Onsager's bound for 62 line charges in a round harmonic trap

62 classical line charges (or point vortices) move in a plane: 12 of kind A (charge q = 1, stiffness s = 1), 15 of kind B (charge q = 1, stiffness s = 2), 25 of kind C (charge q = 1, stiffness s = 3) and 10 of kind D (charge q = 2, stiffness s = 4). A pair at distance r has the energy −qq′ ln r, and the trap gives each particle qsρ²/2, where ρ is its distance from the centre. Enclose the lowest energy E₀.

Bounds are rounded outwards (lower ones down, upper ones up). Percentage gaps come from the printed bounds.

Onsager's idea is to smear each charge over a disc of radius a. By Newton's theorem that can only lower the repulsions, and it adds the self-energy q²(1/8 − ½ ln a). The result is a charged fluid, whose energy is convex in its density, so it can't lie below the fluid's equilibrium.

The fluid. A layer that encloses the charge y balances at ρ² = y/s, and adds (y/2)(1 − ln(y/s)) per unit charge, whose integral is y²(3/8 − ¼ ln(y/s)). Stiffer kinds lie inside, with empty gaps between them.
kind | y | ρ | energy
D | 0 to 20 | 0 to 2.236 | −10.944
C | 20 to 45 | 2.582 to 3.873 | −571.863
B | 45 to 60 | 4.743 to 5.477 | −894.236
A | 60 to 72 | 7.746 to 8.485 | −1263.649
The total is −2740.692.

Smearing also raises a particle's trap energy by (1/4)qsa². The two costs are least at a² = q/s, when the disc has the fluid's density, and then total q²(3/8 − ½ ln a). The table uses the unrounded a.
kind | a | cost each | cost in all
A | 1 | 0.375 | 4.500
B | 0.7071 | 0.54829 | 8.224
C | 0.5774 | 0.64965 | 16.241
D | 0.7071 | 2.19315 | 21.932
Subtracting 50.897 gives E₀ ≥ −2791.59.

The best of 300 numerical descents gives −2791.59 ≤ E₀ ≤ −2786.35. Its particles lie at these ρ:
kind | fluid | crystal | 2a | median distance to the nearest particle of any kind
A | 7.75–8.49 | 12 at 8.09–8.10 | 2.00 | 3.09
B | 4.74–5.48 | 15 at 5.08–5.11 | 1.41 | 1.77
C | 2.58–3.87 | 25 at 2.89–3.53 | 1.15 | 0.92
D | 0.00–2.24 | 2 at 0.53–0.56, 8 at 1.51–1.79 | 1.41 | 1.19

Overlapping discs account for 2.8% of the gap (uncertified, from unrounded values): 25 CC pairs within 1.15, the closest at 0.89 (1.8%) and 15 DD pairs within 1.41, the closest at 1.09 (1.0%). The rest is the smeared crystal's energy above the fluid's. Relative to Σq² = 92, the gap is 5.7%. Other shapes, each at its best size, do no better:
smearing | lower bound | gap
hollow rings | −2796.04 | 11%
Gaussian clouds | −2793.37 | 7.6%
discs of one radius, 0.683 | −2792.71 | 6.9%